TM gap above band 3 of a rectangular photonic crystal of round rods, with plane group pm

Light in the plane of an infinite crystal obeys −∇²E = (2πν)² εE, for the field perpendicular to the plane, where ν is 1 over the vacuum wavelength. The cell is spanned by perpendicular vectors of lengths 1 and 0.8. With centres in fractional coordinates, ε = 12 in a disc of radius 0.09 centred at (0, 0.55); ε = 12 in discs of radius 0.13 centred at (1/4, 0.95) and (3/4, 0.95); and ε = 1 elsewhere. Bound max ν₃(k) and min ν₄(k) over the Brillouin zone.

Bounds, including that on |k|, are rounded outwards (lower ones down, upper ones up). So are the percentages that bound gap/midgap, which come from the printed bounds on ν.

Wave vectors are listed in the reciprocal basis, so exp(2πi G·r) is periodic for integers G = (h, j), and |G|² = h² + 1.5625j². The discs fill f = π×0.09²/0.8 ≈ 0.03181 and 2×π×0.13²/0.8 ≈ 0.1327 of the cell. So ε has mean 2.810 and Fourier coefficients 11 × Σ f F S, where F = 2J₁(x)/x at x = 2π|G| × radius, and S is the mean of exp(−2πi G·r) over the centres. These are the first few, with each entry calculated from unrounded values:

G | G² | x | F | S | coefficient
(1, 0) | 1 | 0.57, 0.82 | 0.961, 0.919 | 1, 0 | 0.336
(0, 1) | 1.5625 | 0.71, 1.02 | 0.939, 0.875 | −0.951 + 0.309i, 0.951 + 0.309i | 0.903 + 0.496i
(1, 1) | 2.5625 | 0.91, 1.31 | 0.901, 0.801 | −0.951 + 0.309i, 0 | −0.300 + 0.097i
(2, 0) | 4 | 1.13, 1.63 | 0.848, 0.702 | 1, −1 | −0.727
(2, 1) | 5.5625 | 1.33, 1.93 | 0.794, 0.603 | −0.951 + 0.309i, −0.951 − 0.309i | −1.101 − 0.186i
(0, 2) | 6.25 | 1.41, 2.04 | 0.770, 0.562 | 0.809 − 0.588i, 0.809 + 0.588i | 0.882 + 0.324i
(1, 2) | 7.25 | 1.52, 2.20 | 0.737, 0.506 | 0.809 − 0.588i, 0 | 0.209 − 0.152i

Write [g] for a function's matrix in the kept plane waves. Ritz's method, with [ε], gives upper bounds. By Cauchy–Schwarz, multiplication by a positive g is at least the operator that is [1/g]⁻¹ on those waves and 0 on the rest. Apply that to g = c − ε, with a constant c > 12. The omitted waves then decouple and see ε = c. So replacing [ε] by c − [1/g]⁻¹ gives lower bounds, so long as each omitted wave has |k + G|² ≥ cν².

Symmetry and time reversal leave 1/4 of the zone, a quadrilateral with corners Γ = (0, 0), X = (1/2, 0), Y = (0, 1/2) and S = (1/2, 1/2). There |k| ≤ 0.8004, so c = (least omitted |G| − 0.8004)²/0.84², rounded down, serves up to ν = 0.84. Where a coarse search puts the edges:

waves | next G² | c | ν₃ at X | ν₄ at S | time
15 | 6.25 | 4.09 | ≤ 0.592, no lower bound | ≤ 0.717, no lower bound | 5 ms
47 | 18.0625 | 16.8 | [0.520, 0.559] | [0.629, 0.688] | 20 ms
133 | 55.0625 | 62.1 | [0.5514, 0.5556] | [0.6745, 0.6795] | 0.1 s
353 | 140.5625 | 173 | [0.55444, 0.55524] | [0.67777, 0.67873] | 1.2 s

With 353 waves, the symmetry points and corners have:

k | vacuum ν² | ν₃ | ν₄
Γ | 0, 1 (×2), 25/16 (×2) | [0.536, 0.538] | [0.728, 0.731]
X | 1/4 (×2), 29/16 (×4) | [0.554, 0.556] | [0.784, 0.786]
Y | 0.39 (×2), 1.39 (×4) | [0.455, 0.457] | [0.724, 0.726]
S | 0.64 (×4) | [0.471, 0.473] | [0.677, 0.679]

The quadratic form is convex in k. So on a triangle, the top Ritz value in the centre's three lowest states is greatest at a corner, and bounds ν₃ from above. Five triangles give ν₃ ≤ 0.5845, as the worst cell keeps the better bound that the same test gave on a larger cell, from which it was cut:

corners | its ν there | bound kept from a larger cell
Γ, (0, 1/4), (1/4, 1/4) | 0.5621, 0.5099, 0.5263 | –
Γ, X, (1/4, 1/4) | 0.5574, 0.5777, 0.5358 | –
(0, 1/4), Y, (1/4, 1/4) | 0.5071, 0.4714, 0.5231 | –
(1/4, 1/4), Y, S | 0.5282, 0.4908, 0.5042 | –
(1/4, 1/4), X, S | 0.5225, 0.6006, 0.4996 | 0.5845 on Γ, X, S

For ν₄, take the lower-bound form, replace it by its tangent in k at the centre, and add a large penalty, of rank three, on its own three lowest states there. The least eigenvalue is then at most ν₄², and concave in k, so it's least at a corner. Five triangles give ν₄ ≥ 0.6259:

corners | its ν there
Γ, Y, (1/4, 1/4) | 0.6910, 0.6779, 0.7102
Γ, X, (1/4, 1/4) | 0.6927, 0.7584, 0.7044
(1/4, 1/4), Y, S | 0.7031, 0.6933, 0.6259
(1/4, 1/4), X, (1/2, 1/4) | 0.7060, 0.7713, 0.7214
(1/4, 1/4), (1/2, 1/4), S | 0.7105, 0.7180, 0.6406

Now bisect the worst cell repeatedly, each half keeping its parent's bound if that is better.

triangles | max ν₃ ≤ | min ν₄ ≥ | gap/midgap ≥ | time
2 + 2 | 0.6260 | 0.5496 | not proved | 1.0 s
5 + 5 | 0.5845 | 0.6259 | 6.8% | 3.0 s
20 + 20 | 0.5561 | 0.6774 | 19.6% | 12 s
80 + 80 | 0.5553 | 0.6777 | 19.8% | 56 s

So 0.5553 < ν < 0.6777 has no TM mode. Conversely ν₃ ≥ 0.55444 at X and ν₄ ≤ 0.67873 at S, which encloses both edges and limits the ratio to 20.2%. Before rounding, the cutoff's uncertainty in those two levels makes up nearly all of the enclosures' combined width. Those two Ritz states hold 92% and 46% of their electric energy where ε = 12.

TE modes fill this gap: band 2 runs from below 0.443 at X to above 0.75 at Γ.

With 147 waves and other sizes:

radius | max ν₃ | min ν₄
0.075, 0.115 | [0.598, 0.606] | [0.718, 0.725]
0.085, 0.125 | [0.564, 0.571] | [0.688, 0.696]
0.095, 0.135 | [0.536, 0.542] | [0.656, 0.664]
0.105, 0.145 | [0.512, 0.518] | [0.623, 0.631]

Raising ε anywhere lowers every frequency, so 0.606 < ν < 0.623 stays free of TM modes even if each radius errs independently by up to 0.015.